Proving which isomer is lower

Example 1: the molecule C₂H₂N₂O (SMILES N#CC(N)=O) or the triplet C₂H₂N₂O (SMILES O[N]N1[C]=C1), in STO-3G

A. The molecule C₂H₂N₂O (SMILES N#CC(N)=O, with its heavy atoms numbered from the left). Its nuclei are fixed at these points, in Å:
N1 −0.074 −2.144 0
C2 0.006 −1.003 0
C3 0.151 0.453 0
N4 −1.041 1.091 0
O 1.228 0.997 0
H6 −1.915 0.595 0
H7 −1.049 2.098 0
We keep 26 electrons in 22 localized RHF/STO-3G orbitals, and freeze 10 core electrons. They are 13 filled and 9 empty valence. Its Hartree–Fock energy is −257.22893 hartree.

B. The triplet C₂H₂N₂O (SMILES O[N]N1[C]=C1, with its heavy atoms numbered from the left). Its nuclei are fixed at these points, in Å:
O −0.409 −0.337 −1.647
N2 0.515 0.381 −0.863
N3 0.345 0.329 0.391
C4 −0.662 0.487 1.465
C5 0.141 −0.59 1.432
H6 −0.177 −0.116 −2.559
H7 0.558 −1.543 1.656
We keep 26 electrons in 22 localized ROHF/STO-3G orbitals of the triplet, and freeze 10 core electrons. They are 12 filled, 2 half filled and 8 empty valence. Its Hartree–Fock energy is −256.97475 hartree.

Each has a Hamiltonian H in its orbitals, defined by its integrals rounded to doubles. Let E(A) and E(B) be their lowest energies as a singlet and a triplet respectively, in this finite basis and not the continuum. They are in millihartree, each measured from its own Hartree–Fock energy as rounded above. Hartree–Fock means the solution that our iterations reach, which need not be the lowest. Bounds are proved, rounding errors included, and other numbers are only computed. The bounds on each energy are rounded outwards, and their sums and differences come from the printed numbers. A solve can stop short of its optimum, usually by under 0.1 millihartree, so two solves of the same program can differ slightly. We want the change in total energy from A to B, with the nuclei fixed. Hartree–Fock puts it at 254.18, so it is D = 254.18 + E(B) − E(A).

To gauge the correlation, we look at some of the strongest pair excitations, which move both electrons of a filled orbital i to an empty one a. Each couples to Hartree–Fock by K = (ia|ia) and lies Δ above it, so mixing in that one alone changes the energy by Δ/2 − √(Δ²/4 + K²).
A. Pair excitations: πz(C3–O) → πz*(C3–O) has K = 180 and Δ = 879, which give −35.4; π(N1–C2) → π*(N1–C2) has K = 174 and Δ = 900, which give −32.5.
B. Pair excitations: σ(O–N2) → σ*(O–N2) has K = 186 and Δ = 1893, which give −18.1; σ(O–H6) → σ*(O–H6) has K = 181 and Δ = 2047, which give −15.9.

A lower bound L comes from a semidefinite program that writes H − L as a sum of squares, plus terms that vanish at this electron number and spin. The P, Q and G conditions supply the squares O†O in which O is a sum of terms a_p a_q (P), of terms a†_p a†_q (Q), or of terms a†_p a_q and a constant (G). The T2′ condition supplies (C + u)†(C + u) + (C + v)(C + v)†, whose three-body parts cancel. Here C is a sum of cubic terms a†_p a_q a_r, and u and v are sums of single annihilators. For a singlet we use the doublet part of T2′, in which C has spin ½, and otherwise its terms that change S_z by ½, in the state with S_z = S. The dual program minimizes the energy over one- and two-electron density matrices that give the vanishing terms a zero mean and no allowed square a negative one. No real state need have these relaxed density matrices. A square's mean is a quadratic form in its coefficients, so each condition says that this form's matrix has no negative eigenvalue. To write it, we normal-order the terms with respect to Hartree–Fock, and count distinct products of spin-orbital operators as orthonormal.

Upper bounds come from selected-CI trial states. For each energy we try two or more choices of orbitals and starting point, suggested by a rough solve with T2′ in full, and keep the most promising.

Errors don't cancel when we bound each energy separately: a lower bound on D needs lower bounds on the energies that it adds and upper bounds on those that it subtracts. We first compute a series of bounds on each energy, from cheap to costly. To see which of them matter for D, we then start from the cheapest and bring in the others one at a time. Each step goes where the slack is, as judged from the bounds already in use. We estimate each energy as its trial state's plus the second-order perturbation correction, and a bound's slack as its distance from that estimate. If a lower bound passes the estimate, we measure the slack from that bound instead. Where a second-order correction has too many terms to sum, we estimate it from a random sample of them. Until the sign of D is proved, we aim to prove the sign of its present estimate. A lower bound is raised by allowing T2′ on more index triples pqr, with any u and v. Occupied means filled or half filled in Hartree–Fock. We give the lowest eigenvalue of that T2′ matrix at the previous lower bound's relaxed density matrices, in thousandths. A negative eigenvalue is a violation, and any above −0.05 is shown as 0.

We start with the smallest trial states, and the lower bounds from P, Q and G alone:
energy | determinants | in | upper bound | correction | estimate | lower bound
E(A) | 995 | localized orbitals | −280.66 | −53.50 | −334.16 | −440.69
E(B) | 3,000 | localized orbitals | −249.32 | −40.91 | −290.23 | −426.64
So D ≥ 254.18 − 426.64 + 280.66 = 108.20 and D ≤ 254.18 − 249.32 + 440.69 = 445.55, and we estimate D ≈ 298.11.

That already proves that A lies below B. We go on to narrow the interval.

Step 1. The slack that we can reduce is 106.53 below E(A), 53.50 above E(A), 136.41 below E(B) and 40.91 above E(B).
We take the next lower bound on E(B), which allows T2′ on the 4312 triples with q and r occupied, where the lowest eigenvalue is −58.5. Then E(B) ≥ −373.61, which gains 53.03.
So D ≥ 254.18 − 373.61 + 280.66 = 161.23.

Step 2. The slack that we can reduce is 106.53 below E(A), 53.50 above E(A), 83.38 below E(B) and 40.91 above E(B).
We take the next lower bound on E(A), which allows T2′ on the 3718 triples with q and r occupied, where the lowest eigenvalue is −25.8. Then E(A) ≥ −397.87, which gains 42.82.
So D ≤ 254.18 − 249.32 + 397.87 = 402.73.

Step 3. The slack that we can reduce is 63.71 below E(A), 53.50 above E(A), 83.38 below E(B) and 40.91 above E(B).
We take the next lower bound on E(B), which allows T2′ on the 9240 triples with q or r occupied, where the lowest eigenvalue is −41.8. Then E(B) ≥ −317.08, which gains 56.53.
So D ≥ 254.18 − 317.08 + 280.66 = 217.76.

Step 4. The slack that we can reduce is 63.71 below E(A), 53.50 above E(A), 26.85 below E(B) and 40.91 above E(B).
We take the next lower bound on E(A), which allows T2′ on the 8866 triples with q or r occupied, where the lowest eigenvalue is −27.7. Then E(A) ≥ −358.04, which gains 39.83.
So D ≤ 254.18 − 249.32 + 358.04 = 362.90.

Step 5. The slack that we can reduce is 23.88 below E(A), 53.50 above E(A), 26.85 below E(B) and 40.91 above E(B).
We take the next trial state for E(A), of about 9,900 determinants. Then E(A) ≤ −327.57, which gains 46.91, and the correction of −13.20 makes the estimate −340.77.
So D ≥ 254.18 − 317.08 + 327.57 = 264.67.

Step 6. The slack that we can reduce is 17.27 below E(A), 13.20 above E(A), 26.85 below E(B) and 40.91 above E(B).
We take the next trial state for E(B), of about 15,000 determinants. Then E(B) ≤ −271.33, which gains 22.01, and the correction of −20.73 makes the estimate −292.06.
So D ≤ 254.18 − 271.33 + 358.04 = 340.89.

Step 7. The slack that we can reduce is 17.27 below E(A), 13.20 above E(A), 25.02 below E(B) and 20.73 above E(B).
We take the next lower bound on E(B), which allows T2′ on all 10648 triples, where the lowest eigenvalue is −4.2. Then E(B) ≥ −305.15, which gains 11.93.
So D ≥ 254.18 − 305.15 + 327.57 = 276.60.

Step 8. The slack that we can reduce is 17.27 below E(A), 13.20 above E(A) and 20.73 above E(B).
We take the next trial state for E(B), of about 150,000 determinants. Then E(B) ≤ −287.56, which gains 16.23, and the correction of −9.79 makes the estimate −297.35.
So D ≤ 254.18 − 287.56 + 358.04 = 324.66.

Step 9. The slack that we can reduce is 17.27 below E(A), 13.20 above E(A) and 9.79 above E(B).
We take the next lower bound on E(A), which allows T2′ on all 10648 triples, where the lowest eigenvalue is −3.1. Then E(A) ≥ −347.40, which gains 10.64.
So D ≤ 254.18 − 287.56 + 347.40 = 314.02.

Step 10. The slack that we can reduce is 13.20 above E(A) and 9.79 above E(B).
We take the next trial state for E(A), of about 50,000 determinants. Then E(A) ≤ −335.69, which gains 8.12, and the correction of −5.99 makes the estimate −341.68.
So D ≥ 254.18 − 305.15 + 335.69 = 284.72.

Step 11. The slack that we can reduce is 5.99 above E(A) and 9.79 above E(B).
We take the next trial state for E(B), of about 1.5 million determinants. Then E(B) ≤ −295.53, which gains 7.97, and the correction of −3.33 makes the estimate −298.86.
So D ≤ 254.18 − 295.53 + 347.40 = 306.05.

Step 12. The slack that we can reduce is 5.99 above E(A).
We take the next trial state for E(A), of about 500,000 determinants. Then E(A) ≤ −341.00, which gains 5.31, and the correction of −1.87 makes the estimate −342.87.
So D ≥ 254.18 − 305.15 + 341.00 = 290.03.

Step 13. The slack that we can reduce is 1.87 above E(A).
We take the next trial state for E(A), of about 2.5 million determinants. Then E(A) ≤ −342.35, which gains 1.35, and the correction of −0.57 makes the estimate −342.92.
So D ≥ 254.18 − 305.15 + 342.35 = 291.38.

In the end 291.38 ≤ D ≤ 306.05, which is about 182.8 to 192.0 kcal/mol. The estimated slack that remains is 10.77 in the lower bounds and 3.90 in the upper bounds.

Example 2: oxirene or triplet ketene, in 6-31G*

The definitions and methods carry over from above, with every symbol now referring to this example.

A. Oxirene (C₂H₂O, SMILES C1=CO1, with its heavy atoms numbered from the left). Its nuclei are fixed at these points, in Å:
C1 0 −0.636 0.453
C2 0 0.636 0.453
O 0 0 −0.867
H4 0 −1.649 0.747
H5 0 1.649 0.747
We keep 16 electrons in 43 localized RHF/6-31G* orbitals, and freeze 6 core electrons. They are 8 filled, 6 empty valence and 29 outer. Its Hartree–Fock energy is −151.58118 hartree.

B. Triplet ketene (C₂H₂O, SMILES C=C=O, with its heavy atoms numbered from the left). Its nuclei are fixed at these points, in Å:
C1 −0.096 −1.182 0
C2 0.386 0.13 0
O −0.147 1.217 0
H4 −1.159 −1.416 0
H5 0.594 −2.008 0
We keep 16 electrons in 43 localized ROHF/6-31G* orbitals of the triplet, and freeze 6 core electrons. They are 7 filled, 2 half filled, 5 empty valence and 29 outer. Its Hartree–Fock energy is −151.65919 hartree.

Let E(A) and E(B) be their lowest energies as a singlet and a triplet respectively, in this finite basis and not the continuum. They are in millihartree, each measured from its own Hartree–Fock energy as rounded above. We want the change in total energy from A to B, with the nuclei fixed. Hartree–Fock puts it at −78.01, so it is D = −78.01 + E(B) − E(A).

A. Pair excitations: πx(C1–C2) → πx*(C1–C2) has K = 142 and Δ = 650, which give −29.7; σ(C1–H4) → σ*(C1–H4) has K = 157 and Δ = 1920, which give −12.8.
B. Pair excitations: σ(C1–H5) → σ*(C1–H5) has K = 156 and Δ = 1780, which give −13.6; πz(C2–O) → πz*(C1–C2–O) has K = 119 and Δ = 1094, which give −12.8.

Occupied means filled or half filled in Hartree–Fock, and outer orbitals are the empty ones beyond the valence shells.

We start with the smallest trial states, and the lower bounds from P, Q and G alone:
energy | determinants | in | upper bound | correction | estimate | lower bound
E(A) | 2,000 | localized orbitals | −335.50 | −109.51 | −445.01 | −610.65
E(B) | 2,000 | localized orbitals | −279.85 | −113.75 | −393.60 | −557.14
So D ≥ −78.01 − 557.14 + 335.50 = −299.65 and D ≤ −78.01 − 279.85 + 610.65 = 252.79, and we estimate D ≈ −26.60.

Step 1, aiming to prove D < 0. The slack that we can reduce is 165.64 below E(A) and 113.75 above E(B).
We take the next lower bound on E(A), which allows T2′ on the 2752 triples with q and r occupied, where the lowest eigenvalue is −15.0. Then E(A) ≥ −568.65, which gains 42.00.
So D ≤ −78.01 − 279.85 + 568.65 = 210.79.

Step 2, aiming to prove D < 0. The slack that we can reduce is 123.64 below E(A) and 113.75 above E(B).
We take the next lower bound on E(A), which allows T2′ on the 36632 triples with at least one index occupied, where the lowest eigenvalue is −34.5. Then E(A) ≥ −477.04, which gains 91.61.
So D ≤ −78.01 − 279.85 + 477.04 = 119.18.

Step 3, aiming to prove D < 0. The slack that we can reduce is 32.03 below E(A) and 113.75 above E(B).
We take the next trial state for E(B), of about 20,000 determinants. Then E(B) ≤ −370.45, which gains 90.60, and the correction of −62.67 makes the estimate −433.12.
So D ≤ −78.01 − 370.45 + 477.04 = 28.58.

Step 4, aiming to prove D < 0. The slack that we can reduce is 32.03 below E(A) and 62.67 above E(B).
We take the next trial state for E(B), of about 100,000 determinants. Then E(B) ≤ −394.45, which gains 24.00, and the correction of −31.52 makes the estimate −425.97.
So D ≤ −78.01 − 394.45 + 477.04 = 4.58.

Step 5, aiming to prove D < 0. The slack that we can reduce is 32.03 below E(A) and 31.52 above E(B).
We take the next lower bound on E(A), which allows T2′ on all 79507 triples, where the lowest eigenvalue is −2.1. Then E(A) ≥ −469.21, which gains 7.83.
So D ≤ −78.01 − 394.45 + 469.21 = −3.25.

That proves that B lies below A. We go on to narrow the interval.

Step 6. The slack that we can reduce is 109.51 above E(A), 131.17 below E(B) and 31.52 above E(B).
We take the next lower bound on E(B), which allows T2′ on the 3483 triples with q and r occupied, where the lowest eigenvalue is −26.2. Then E(B) ≥ −510.07, which gains 47.07.
So D ≥ −78.01 − 510.07 + 335.50 = −252.58.

Step 7. The slack that we can reduce is 109.51 above E(A), 84.10 below E(B) and 31.52 above E(B).
We take the next trial state for E(A), of about 20,000 determinants. Then E(A) ≤ −410.06, which gains 74.56, and the correction of −44.93 makes the estimate −454.99.
So D ≥ −78.01 − 510.07 + 410.06 = −178.02.

Step 8. The slack that we can reduce is 44.93 above E(A), 84.10 below E(B) and 31.52 above E(B).
We take the next lower bound on E(B), which allows T2′ on the 40203 triples with at least one index occupied, where the lowest eigenvalue is −26.4. Then E(B) ≥ −439.88, which gains 70.19.
So D ≥ −78.01 − 439.88 + 410.06 = −107.83.

Step 9. The slack that we can reduce is 44.93 above E(A), 13.91 below E(B) and 31.52 above E(B).
We take the next trial state for E(A), of about 400,000 determinants. Then E(A) ≤ −441.18, which gains 31.12, and the correction of −18.22 makes the estimate −459.40.
So D ≥ −78.01 − 439.88 + 441.18 = −76.71.

Step 10. The slack that we can reduce is 18.22 above E(A), 13.91 below E(B) and 31.52 above E(B).
We take the next trial state for E(B), of about 1.9 million determinants. Then E(B) ≤ −415.89, which gains 21.44, and the correction of −14.26 makes the estimate −430.15.
So D ≤ −78.01 − 415.89 + 469.21 = −24.69.

Step 11. The slack that we can reduce is 18.22 above E(A) and 9.73 below E(B).
We take the next trial state for E(A), of about 2 million determinants. Then E(A) ≤ −450.94, which gains 9.76, and the correction of −10.37 makes the estimate −461.31.
So D ≥ −78.01 − 439.88 + 450.94 = −66.95.

Step 12. The slack that we can reduce is 9.73 below E(B).
We take the next lower bound on E(B), which allows T2′ on all 79507 triples, where the lowest eigenvalue is −1.3. Then E(B) ≥ −435.55, which gains 4.33.
So D ≥ −78.01 − 435.55 + 450.94 = −62.62.

In the end −62.62 ≤ D ≤ −24.69, which is about −39.3 to −15.5 kcal/mol. The estimated slack that remains is 13.30 in the lower bounds and 24.63 in the upper bounds.

Example 3: vinyl fluoride or the triplet C₂H₃F (SMILES [CH]CF), in 6-31G

The definitions and methods carry over from above, with every symbol now referring to this example.

A. Vinyl fluoride (C₂H₃F, SMILES C=CF, with its heavy atoms numbered from the left). Its nuclei are fixed at these points, in Å:
C1 0.195 −1.173 0
C2 −0.434 −0.019 0
F 0.225 1.15 0
H4 −0.355 −2.095 0
H5 1.269 −1.226 0
H6 −1.505 0.129 0
We keep 18 electrons in 30 localized RHF/6-31G orbitals, and freeze 6 core electrons. They are 9 filled, 6 empty valence and 15 outer. Its Hartree–Fock energy is −176.82640 hartree.

B. The triplet C₂H₃F (SMILES [CH]CF, with its heavy atoms numbered from the left). Its nuclei are fixed at these points, in Å:
C1 0.138 −0.213 −1.28
C2 −0.037 0.497 −0.053
F 0.014 −0.338 1.078
H4 −0.462 −0.896 −1.836
H5 −1.021 1 0.023
H6 0.755 1.24 0.108
We keep 18 electrons in 30 localized ROHF/6-31G orbitals of the triplet, and freeze 6 core electrons. They are 8 filled, 2 half filled, 5 empty valence and 15 outer. Its Hartree–Fock energy is −176.74910 hartree.

Let E(A) and E(B) be their lowest energies as a singlet and a triplet respectively, in this finite basis and not the continuum. They are in millihartree, each measured from its own Hartree–Fock energy as rounded above. We want the change in total energy from A to B, with the nuclei fixed. Hartree–Fock puts it at 77.30, so it is D = 77.30 + E(B) − E(A).

A. Pair excitations: πz(C1–C2) → πz*(C1–C2) has K = 141 and Δ = 672, which give −28.4; σ(C2–F) → σ*(C2–F) has K = 186 and Δ = 2410, which give −14.3.
B. Pair excitations: σ(C2–H6) → σ*(C2–H6) has K = 158 and Δ = 1706, which give −14.5; σ(C2–F) → σ*(C2–F) has K = 176 and Δ = 2149, which give −14.3.

Occupied means filled or half filled in Hartree–Fock, and outer orbitals are the empty ones beyond the valence shells.

We start with the smallest trial states, and the lower bounds from P, Q and G alone:
energy | determinants | in | upper bound | correction | estimate | lower bound
E(A) | 2,000 | localized orbitals | −278.10 | −40.47 | −318.57 | −409.14
E(B) | 994 | localized orbitals | −207.23 | −79.85 | −287.08 | −366.44
So D ≥ 77.30 − 366.44 + 278.10 = −11.04 and D ≤ 77.30 − 207.23 + 409.14 = 279.21, and we estimate D ≈ 108.79.

Step 1, aiming to prove D > 0. The slack that we can reduce is 40.47 above E(A) and 79.36 below E(B).
We take the next lower bound on E(B), which allows T2′ on the 3000 triples with q and r occupied, where the lowest eigenvalue is −24.3. Then E(B) ≥ −332.09, which gains 34.35.
So D ≥ 77.30 − 332.09 + 278.10 = 23.31.

That proves that A lies below B. We go on to narrow the interval.

Step 2. The slack that we can reduce is 90.57 below E(A), 40.47 above E(A), 45.01 below E(B) and 79.85 above E(B).
We take the next lower bound on E(A), which allows T2′ on the 2430 triples with q and r occupied, where the lowest eigenvalue is −19.9. Then E(A) ≥ −376.79, which gains 32.35.
So D ≤ 77.30 − 207.23 + 376.79 = 246.86.

Step 3. The slack that we can reduce is 58.22 below E(A), 40.47 above E(A), 45.01 below E(B) and 79.85 above E(B).
We take the next trial state for E(B), of about 5,000 determinants. Then E(B) ≤ −247.94, which gains 40.71, and the correction of −38.77 makes the estimate −286.71.
So D ≤ 77.30 − 247.94 + 376.79 = 206.15.

Step 4. The slack that we can reduce is 58.22 below E(A), 40.47 above E(A), 45.38 below E(B) and 38.77 above E(B).
We take the next lower bound on E(A), which allows T2′ on the 13500 triples with at most one outer index, where the lowest eigenvalue is −17.6. Then E(A) ≥ −339.52, which gains 37.27.
So D ≤ 77.30 − 247.94 + 339.52 = 168.88.

Step 5. The slack that we can reduce is 20.95 below E(A), 40.47 above E(A), 45.38 below E(B) and 38.77 above E(B).
We take the next lower bound on E(B), which allows T2′ on the 13500 triples with at most one outer index, where the lowest eigenvalue is −17.7. Then E(B) ≥ −301.88, which gains 30.21.
So D ≥ 77.30 − 301.88 + 278.10 = 53.52.

Step 6. The slack that we can reduce is 20.95 below E(A), 40.47 above E(A), 15.17 below E(B) and 38.77 above E(B).
We take the next trial state for E(A), of about 40,000 determinants. Then E(A) ≤ −312.49, which gains 34.39, and the correction of −13.42 makes the estimate −325.91.
So D ≥ 77.30 − 301.88 + 312.49 = 87.91.

Step 7. The slack that we can reduce is 13.61 below E(A), 13.42 above E(A), 15.17 below E(B) and 38.77 above E(B).
We take the next trial state for E(B), of about 50,000 determinants. Then E(B) ≤ −273.98, which gains 26.04, and the correction of −14.99 makes the estimate −288.97.
So D ≤ 77.30 − 273.98 + 339.52 = 142.84.

Step 8. The slack that we can reduce is 13.61 below E(A), 13.42 above E(A), 12.91 below E(B) and 14.99 above E(B).
We take the next trial state for E(B), of about 250,000 determinants. Then E(B) ≤ −281.21, which gains 7.23, and the correction of −7.59 makes the estimate −288.80.
So D ≤ 77.30 − 281.21 + 339.52 = 135.61.

Step 9. The slack that we can reduce is 13.61 below E(A), 13.42 above E(A), 13.08 below E(B) and 7.59 above E(B).
We take the next lower bound on E(A), which allows T2′ on all 27000 triples, where the lowest eigenvalue is −2.5. Then E(A) ≥ −329.35, which gains 10.17.
So D ≤ 77.30 − 281.21 + 329.35 = 125.44.

Step 10. The slack that we can reduce is 13.42 above E(A), 13.08 below E(B) and 7.59 above E(B).
We take the next trial state for E(A), of about 800,000 determinants. Then E(A) ≤ −322.72, which gains 10.23, and the correction of −3.39 makes the estimate −326.11.
So D ≥ 77.30 − 301.88 + 322.72 = 98.14.

Step 11. The slack that we can reduce is 3.39 above E(A), 13.08 below E(B) and 7.59 above E(B).
We take the next lower bound on E(B), which allows T2′ on all 27000 triples, where the lowest eigenvalue is −2.1. Then E(B) ≥ −292.91, which gains 8.97.
So D ≥ 77.30 − 292.91 + 322.72 = 107.11.

Step 12. The slack that we can reduce is 3.39 above E(A) and 7.59 above E(B).
We take the next trial state for E(B), of about 1.2 million determinants. Then E(B) ≤ −285.82, which gains 4.61, and the correction of −4.09 makes the estimate −289.91.
So D ≤ 77.30 − 285.82 + 329.35 = 120.83.

Step 13. The slack that we can reduce is 3.39 above E(A) and 4.09 above E(B).
We take the next trial state for E(B), of about 2.1 million determinants. Then E(B) ≤ −286.99, which gains 1.17, and the correction of −4.06 makes the estimate −291.05.
So D ≤ 77.30 − 286.99 + 329.35 = 119.66.

Step 14. The slack that we can reduce is 3.39 above E(A).
We take the next trial state for E(A), of about 2.5 million determinants. Then E(A) ≤ −324.71, which gains 1.99, and the correction of −2.33 makes the estimate −327.04.
So D ≥ 77.30 − 292.91 + 324.71 = 109.10.

In the end 109.10 ≤ D ≤ 119.66, which is about 68.5 to 75.1 kcal/mol. The estimated slack that remains is 4.17 in the lower bounds and 6.39 in the upper bounds.